9 + 7 unequal charges on the sphere S² with the logarithmic repulsion −ln r

16 classical particles lie on the unit sphere in ℝ³: 9 of kind A with charge q = 1 and 7 of kind B with charge q = 6. A pair at chord distance r has the energy qq′ times −ln r. Enclose the lowest total energy E₀.

Bounds are rounded outwards (lower ones down, upper ones up). Unless stated otherwise, gaps come from the printed bounds.

With t = x·y = 1 − r²/2, two unit charges have f(t) = −½ ln(2 − 2t). The zonal polynomials of S² are P₁ = t, P₂ = (3t² − 1)/2, P₃ = (5t³ − 3t)/2, P₄ = (35t⁴ − 30t² + 3)/8, … By the addition theorem, Σ_ij z_i z_j P_k(t_ij) ≥ 0 for any weights z.

First take z = q. Then any h = Σ c_k P_k ≤ f with c₁, c₂, … ≥ 0 gives E₀ ≥ [2601c₀ − 261h(1)]/2, as Σq = 51 and Σq² = 261. That is the Delsarte–Yudin problem for M = 289/29 ≈ 9.966 equal particles. If their low multipoles vanished, a particle's partners would have Σ t^j = M⟨t^j⟩ − 1, with the uniform average ⟨t^j⟩, that is −1, 2.3218, −1, 0.9931, −1, … The best h of degree m touches f at the nodes t of their Gauss or Radau rule, with weights w, and proves 130.5 Σ w f. The table uses the unrounded t and w.
m | t (w) | f(t) | lower bound
1 | −0.112 (8.97) | −0.3994 | −467.4
2 | −1 (2.13), 0.166 (6.83) | −0.6931, −0.2558 | −421.2
3 | −0.667 (3.98), 0.332 (4.99) | −0.6022, −0.1448 | −406.95
4 | −1 (0.54), −0.561 (3.77), 0.356 (4.66) | −0.6931, −0.5694, −0.1264 | −405.82

A single h touches f at the same t for all pairs, whatever their charges. Instead give pairs of the kinds a and b their own h_ab = c_ab + Σ G_k[a, b] P_k ≤ f. If the matrices G_k are positive semidefinite, each multipole term T_k = ½ Σ_ij q_i q_j G_k[a_i, a_j] P_k(t_ij) is nonnegative, and E is a constant plus Σ_pairs qq′(f − h_ab) + Σ T_k. A certificate of degree 4, checked in interval arithmetic, is
h_AA = −0.23503 + 0.6885 P₁ + 0.3242 P₂ + 0.1931 P₃ + 0.0991 P₄
h_AB = −0.23627 + 0.6343 P₁ + 0.2486 P₂ + 0.0969 P₃ + 0.0257 P₄
h_BB = −0.25497 + 0.5844 P₁ + 0.1907 P₂ + 0.0522 P₃ + 0.0067 P₄
The G_k pass an exact positivity test, with determinants 2.3×10⁻⁵, 2.3×10⁻⁵, 0.00069, 3.5×10⁻⁶. The constant is qq′c_ab for each pair, less ½q² Σ_k G_k[a, a] for each particle:
E₀ ≥ 36 × (−0.23503) + 378 × (−0.23627) + 756 × (−0.25497) − 4.5 × 1.3049 − 126 × 0.834 = −401.48451.

Semidefinite programs give the best certificates. The middle columns are the dual optimum's nearest shell with at least 0.05 partners, as t (partners), and are uncertified.
degree | A around A | A around B | B around B | lower bound | seconds
1 | 0.064 (8) | −0.04 (9) | −0.156 (6) | −466.4 | 0.04
2 | 0.42 (7.28) | 0.27 (6.47) | 0.092 (4.71) | −419.5 | 0.07
4 | 0.782 (4.36) | 0.508 (3.84) | 0.221 (3.71) | −401.45 | 0.1
5 | 0.826 (3.4) | 0.522 (3.84) | 0.213 (3.76) | −400.83 | 0.2
6 | 0.836 (2.85) | 0.545 (3.72) | 0.217 (3.64) | −400.348 | 0.2
10 | 0.865 (1.54) | 0.592 (3.49) | 0.218 (3.39) | −399.651 | 0.3
18 | 0.865 (1.34) | 0.593 (3.62) | 0.219 (3.27) | −399.638 | 0.6

The best of 800 numerical descents (point group C1) has its nearest pairs in these ranges (up to four in a row).
pairs | t (partners) | energy of all such pairs
A around A | 0.89 to 0.82 (1.56), 0.74 (0.22), 0.65 (0.22), 0.34 to 0.33 (0.44) | −6.871
A around B | 0.65 to 0.51 (3.29), 0.22 to 0.05 (1.57), −0.03 (0.14), −0.13 (0.14) | −102.816
B around B | 0.28 to 0.19 (3.14), −0.09 (0.29), −0.23 (0.29), −0.35 (0.29) | −289.758
So −399.638 ≤ E₀ ≤ −399.445. Relative to the correlation energy (the 173.5 saved over random positions), the gap is 3.7% with a single h of degree 4, and with matrices 39% at degree 1, 12% at 2, 1.2% at 4, 0.80% at 5, 0.52% at 6, 0.12% at 10 and 0.11% at 18.

From unrounded values, the last gap comes from f − h on AB pairs (14%), T₈ (14%), T₇ (13%), f − h on BB pairs (11%) and other terms, each no larger (48% in all). In the degree-18 certificate, the top eigenvectors of G₁, G₂, …, times the charges, weight a B 5.4, 4.31, 2.88, 1.36, −0.02, −1.03, −1.49, −1.3 times as much as an A, against the charge ratio 6.